Beyond T2 with three-electron density matrices: GaCl at 2.7 Å, (8e, 7o)

The bond is stretched from 2.22 to 2.7 Å. H is the Coulomb Hamiltonian of 8 electrons in the 7 natural orbitals of a ¹A₁ CASSCF/def2-SVP solution, with 20 inner orbitals (11 a₁, 1 a₂, 4 b₁, 4 b₂) kept full. This finite model is defined by its integrals in double precision, and its lower bounds say nothing about the continuum.

Orbitals (C2v labels; main atomic weights):
1 (b₁), 2 (b₂): Cl 3pπ
3 (a₁): σ; Cl 3p 78%, Ga 4p 13%
4 (a₁): Ga 4sσ
5 (b₁), 6 (b₂): Ga 4pπ
7 (a₁): σ*; Ga 4p 69%, Cl 3p 15%, non-valence 10%

The determinant Φ with occupations |2222000⟩ lies at −2382.3969 hartree. E is H's lowest singlet eigenvalue, in millihartree (mEh) from there, and −E will be called the correlation energy. How much of the gap that the two-electron conditions leave do the four three-electron conditions close, and which of them matter?

Energy bounds are rounded outwards (lower ones down, upper ones up). The gaps and percentages that follow come from the printed numbers.

⟨H⟩ is linear in the one- and two-electron density matrices (the moments), so its minimum under conditions that every state obeys is a lower bound, here certified in interval arithmetic. The minimizing moments are called the optimum. With annihilators a, occupations n = a†a and their total N, ⟨B†B⟩ ≥ 0 for any linear combination B of monomials aa (D), a†a† (Q) or a†a (G). For aaa (T1) or a†aa (T2), the three-electron terms cancel in ⟨B†B + BB†⟩ ≥ 0. The moments are spin-invariant, and obey the sum rules ⟨X(N − 8)⟩ = ⟨XS_z⟩ = 0 for X = 1 or a†a.

Full CI (142 ¹A₁ functions) gives a state Ψ with the leading weights |2222000⟩ 0.941, |2220200⟩ 0.019, |2220020⟩ 0.019, |2202002⟩ 0.0079, |1212101⟩ 0.0025, |2112011⟩ 0.0025. Ψ proves E ≤ −41.4403 and is numerically exact, so a lower bound's gap to that is its own slack. With two-electron moments alone:
conditions | E ≥ | gap | gap over −E | seconds
DQG | −44.74 | 3.2997 | 8.0% | 0.2
DQG+T1 | −42.935 | 1.4947 | 3.6% | 0.5
DQG+T1+T2 | −41.4711 | 0.0308 | 0.074% | 1.9

T1 and T2 each ask only that a sum of two squares be positive. With three-electron moments as further unknowns, each square can be held positive alone: ⟨B†B⟩ ≥ 0 for B of type aaa (D3) and a†a†a† (Q3), which add up to T1, and a†aa (E3) and a†a†a (F3), which add up to T2. The sum rules, now also with X = a†a†aa, tie the 56 electron triples to the 28 pairs. The unknowns grow from 209 to 2,027, and the new conditions are matrices of these sizes, by spatial symmetry.
operators | a₁ | a₂ | b₁ | b₂
D3, Q3, spin 1/2 | 32 | 24 | 28 | 28
D3, Q3, spin 3/2 | 7 | 12 | 8 | 8
E3, F3, spin 1/2 | 99 | 72 | 86 | 86
E3, F3, spin 3/2 | 39 | 36 | 36 | 36

Each line below adds some of them to DQG+T1+T2. An eigenvalue is the least value of a condition's mean square over B with coefficients of norm 1, and the last column has those below −10⁻⁵ of the conditions left out, at the optimum found. That optimum is uncertified. Its three-electron moments do not enter ⟨H⟩ and need not be unique, so one violated inequality can sometimes be mended at no cost, even where the whole condition cannot.
added | E ≥ | gap over −E | share of the DQG+T1+T2 gap closed | seconds | eigenvalues
D3 and Q3 | −41.4706 | 0.073% | 1.6% | 15 | E3 −0.00062, F3 −0.0011
E3 | −41.4543 | 0.034% | 55% | 13 | Q3 −0.00010, F3 −0.00023
F3 | −41.4466 | 0.015% | 80% | 13 | D3 −0.00005, E3 −0.00012
E3 and F3 | −41.4411 | 0.0019% | 97% | 17 | –
all four | −41.4411 | 0.0019% | 97% | 17 | –

With D3 and Q3, the optimum violates F3, for example on orbitals 3 [σ], 4 [Ga 4sσ] and 7 [σ*]. Take B₁ = a†₃↑a†₇↑a₄↓ and B₂ = a†₄↑a†₇↑a₇↓.
rounded mean of | Ψ | optimum
B₁†B₁ = (1−n₃↑)n₄↓(1−n₇↑) = n₄↓ − n₃↑n₄↓ − n₄↓n₇↑ + n₃↑n₄↓n₇↑ | 0.00005 | 0.00005
B₂†B₂ = (1−n₄↑)(1−n₇↑)n₇↓ | 0.00007 | 0.00002
B₁†B₂ = −(1−n₇↑)a†₄↑a†₄↓a₇↓a₃↑ | 0.00000 | 0.00008
In the last column the cross term's size exceeds the Cauchy–Schwarz limit √(0.00005×0.00002) = 0.00003. For B = B₁ − B₂, ⟨B†B⟩ = 0.00005 + 0.00002 − 2×0.00008 = −0.00009, against 0.00012 in Ψ. T2 lets this pass, because the optimum's ⟨BB†⟩ is about 0.0047, which makes up for it. Imposing this 2×2 block alone gains next to nothing.

With E3, the optimum violates F3, for example on orbitals 1, 2 [Cl 3pπ], 3 [σ], 6 [Ga 4pπ] and 7 [σ*]. Take B₁ = a†₆↑a†₇↑a₁↓, B₂ = a†₂↑a†₇↑a₁↓ and B₃ = a†₂↑a†₃↑a₁↓.
rounded mean of | Ψ | optimum
B₁†B₁ = n₁↓(1−n₆↑)(1−n₇↑) = n₁↓ − n₁↓n₆↑ − n₁↓n₇↑ + n₁↓n₆↑n₇↑ | 0.962925 | 0.962881
B₂†B₂ = n₁↓(1−n₂↑)(1−n₇↑) | 0.001232 | 0.001239
B₃†B₃ = n₁↓(1−n₂↑)(1−n₃↑) | 0.000673 | 0.000662
B₁†B₂ = −n₁↓(1−n₇↑)a†₂↑a₆↑ | 0.001666 | 0.001741
B₁†B₃ = n₁↓a†₂↑a†₃↑a₇↑a₆↑ | −0.022232 | −0.022222
B₂†B₃ = −n₁↓(1−n₂↑)a†₃↑a₇↑ | −0.000477 | −0.000481
For B = B₁ + 15B₂ + 42B₃, the last column gives ⟨B†B⟩ = 0.962881 + 225×0.001239 + 1764×0.000662 + 30×0.001741 − 84×0.022222 − 1260×0.000481 = −0.011054, against 0.008769 in Ψ. T2 lets this pass, because the optimum's ⟨BB†⟩ is about 3.3, which makes up for it. Imposing this 3×3 block alone gains next to nothing.

The optima can be compared with Ψ. In this selection, n with no arrow counts both spins.
rounded mean of | Ψ | all four | DQG+T1+T2 | DQG
n₁, n₂ | 1.995 | 1.995 | 1.995 | 1.993
n₃ | 1.976 | 1.976 | 1.976 | 1.972
n₄ | 1.915 | 1.915 | 1.915 | 1.902
n₅, n₆ | 0.045 | 0.045 | 0.045 | 0.053
n₇ | 0.030 | 0.030 | 0.030 | 0.034
a†₅↑a†₅↓a₄↓a₄↑ | −0.137 | −0.137 | −0.137 | −0.149
a†₇↑a†₇↓a₃↓a₃↑ | −0.090 | −0.090 | −0.090 | −0.101
a†₇↑a†₇↓a₄↓a₄↑ | −0.040 | −0.040 | −0.041 | −0.057

So −41.4411 ≤ E ≤ −41.4403. The three-electron conditions divide the gap by about 0.0308/0.0008 = 39, for 8.9 times the run time.